Effective mass along ∇x from the ground state's density, in a rhombohedral lattice with space group R3m

In the infinite continuum, H = −∇² + (∇²√ρ)/√ρ has ground state √ρ, where

ρ = 1 + 0.15 C₁ + 0.08 C₂
C₁ = cos(x + z) + cos(y − z) + cos(x − y − z)
C₂ = sin(x − 2z) − sin(y + 2z) − sin(x − y + 2z)

The coordinates are the phases of the reciprocal basis vectors, in which ∇² = ∂x² + ∂x∂y + ∂y² + 0.25∂z². For small k along ∇x the lowest band is φ|k|². Bound φ = m/m*, which is also a mean-field condensate's superfluid fraction at this density.

Bounds are rounded outwards (lower ones down, upper ones up). Percentages come from the printed numbers.

For periodic u, the state √ρ exp(iκ(x + u)) has energy κ²J, where J = ⟨ρ|∇(x + u)|²⟩ is a mean over the cell. The best u is exact to order κ², so φ = min J. Subdividing the cell proves 0.4 ≤ ρ ≤ 1.6, so φ ≥ 0.4. By Cauchy–Schwarz, any conserved current also gives a lower bound. A uniform one gives φ ≥ 1/⟨1/ρ⟩ ≥ 0.95. At fixed x, ρ averages to 1, so no u(x) improves on φ ≤ 1.

Any u has a residual r = ∇·ρ∇(x + u), and correcting it would lower J by exactly ⟨r (−∇·ρ∇)⁻¹ r⟩. Replacing ρ there by its extremes puts the minimum between J − R/0.4 and J − R/1.6, where R = ⟨r (−∇²)⁻¹ r⟩. These 21 waves are needed, with −∇²f = tf:

wave | t | mean square
f₁ = sin(x + z) | 1.25 | 1/2
f₂ = sin(y − z) + sin(x − y − z) | 1.25 | 1
f₃ = cos(x − 2z) | 2 | 1/2
f₄ = cos(y + 2z) + cos(x − y + 2z) | 2 | 1
f₅ = cos(x + z) | 1.25 | 1/2
f₆ = cos(y − z) + cos(x − y − z) | 1.25 | 1
f₇ = sin(x − 2z) | 2 | 1/2
f₈ = sin(y + 2z) + sin(x − y + 2z) | 2 | 1
f₉ = cos 3z | 2.25 | 1/2
f₁₀ = sin(2x − y) + sin(x + y) | 3 | 1
f₁₁ = cos(2x − z) | 4.25 | 1/2
f₁₂ = cos(2y + z) + cos(2x − 2y + z) | 4.25 | 1
f₁₃ = sin(2x + 2z) | 5 | 1/2
f₁₄ = sin(2y − 2z) + sin(2x − 2y − 2z) | 5 | 1
f₁₅ = sin(x + 4z) | 5 | 1/2
f₁₆ = sin(y − 4z) + sin(x − y − 4z) | 5 | 1
f₁₇ = cos(2x − y + 3z) + cos(x + y + 3z) | 5.25 | 1
f₁₈ = cos(2x − y − 3z) + cos(x + y − 3z) | 5.25 | 1
f₁₉ = cos(x − 2y) cos 3z | 5.25 | 1/4
f₂₀ = sin(2x − 4z) | 8 | 1/2
f₂₁ = sin(2y + 4z) + sin(2x − 2y + 4z) | 8 | 1

∇x·∇C₁ = −f₁ − 0.5 f₂ and ∇x·∇C₂ = f₃ − 0.5 f₄. So u = 0 has r = −0.15 f₁ − 0.075 f₂ + 0.08 f₃ − 0.04 f₄ and R = 0.15²×(1/2)/1.25 + 0.075²×1/1.25 + 0.08²×(1/2)/2 + 0.04²×1/2 ≈ 0.01590, giving 0.960 ≤ φ ≤ 0.991. Next vary u in f₁, f₂, f₃ and f₄.

−∇·(C₁∇f₁) = (1/2) f₈ + (3/4) f₁₀ + (5/4) f₁₃
−∇·(C₂∇f₁) = −(1/8) f₆ + (3/8) f₉ − (7/8) f₁₁ + (9/8) f₁₇
−∇·(C₁∇f₂) = f₇ − (1/2) f₈ + (3/4) f₁₀ + (5/4) f₁₄
−∇·(C₂∇f₂) = (1/4) f₅ + (1/8) f₆ − (3/4) f₉ + (7/8) f₁₂ − (9/8) f₁₈ − (9/4) f₁₉
−∇·(C₁∇f₃) = (1/2) f₆ + (3/4) f₉ + (5/4) f₁₁ + (3/2) f₁₈
−∇·(C₂∇f₃) = −(3/4) f₁₀ + (5/4) f₁₆ + 2 f₂₀
−∇·(C₁∇f₄) = f₅ + (1/2) f₆ + (3/2) f₉ + (5/4) f₁₂ + (3/2) f₁₇ + 3 f₁₉
−∇·(C₂∇f₄) = (3/4) f₁₀ − (5/2) f₁₅ + (5/4) f₁₆ − 2 f₂₁

With coefficients c₁, c₂, c₃ and c₄, J = 1 + 0.15 c₁ + 0.15 c₂ − 0.08 c₃ + 0.08 c₄ + 0.625 c₁² + 1.25 c₂² + c₃² + 2 c₄². Near its minimum, u = −0.12 f₁ − 0.06 f₂ + 0.04 f₃ − 0.02 f₄ has J ≈ 0.984100 and
r = 0.0042 f₅ − 0.0021 f₆ + 0.009 f₇ + 0.0045 f₈ + 0.02385 f₁₀ − 0.0159 f₁₁ + 0.00795 f₁₂ + 0.0225 f₁₃ + 0.01125 f₁₄ − 0.004 f₁₅ − 0.002 f₁₆ + 0.0153 f₁₇ − 0.0144 f₁₈ − 0.0018 f₁₉ − 0.0064 f₂₀ − 0.0032 f₂₁.
Then R ≈ 0.000442 (its largest parts being 43% from f₁₀, 11% from f₁₃ and 10% from f₁₇), so 0.98299 ≤ φ ≤ 0.98383. The best u has the symmetry of ∇x·∇ρ, and all such waves up to a cutoff give:

symmetrized waves in u | J ≤ | φ ≥ | φ ≤ | width/(1 − φ) | time
8 with t ≤ 2 | 0.98406 | 0.98305 | 0.98381 | 4.6% | 1 ms
25 with t ≤ 5 | 0.98374 | 0.98346 | 0.98367 | 1.3% | 1 ms
57 with t ≤ 9 | 0.9836168 | 0.9836073 | 0.9836145 | 0.044% | 6 ms
134 with t ≤ 17 | 0.98361226 | 0.98361192 | 0.98361218 | 0.0016% | 7 ms

So 1.01666085 ≤ m*/m ≤ 1.01666113. Second order in ρ − 1 gives 1 − 0.01590, which is provably too high, by about 3.0% of 1 − φ. Along ∇z, φ lies in [0.9880, 0.9881], so that direction is lighter.

Changing the modulation gives:

ρ | second order | certified φ
1 + 0.075 C₁ + 0.04 C₂ | 0.9960 | [0.9959, 0.9960]
1 + 0.08 C₂ | 0.9976 | [0.9975, 0.9976]
1 + 0.15 C₁ | 0.9865 | [0.9862, 0.9863]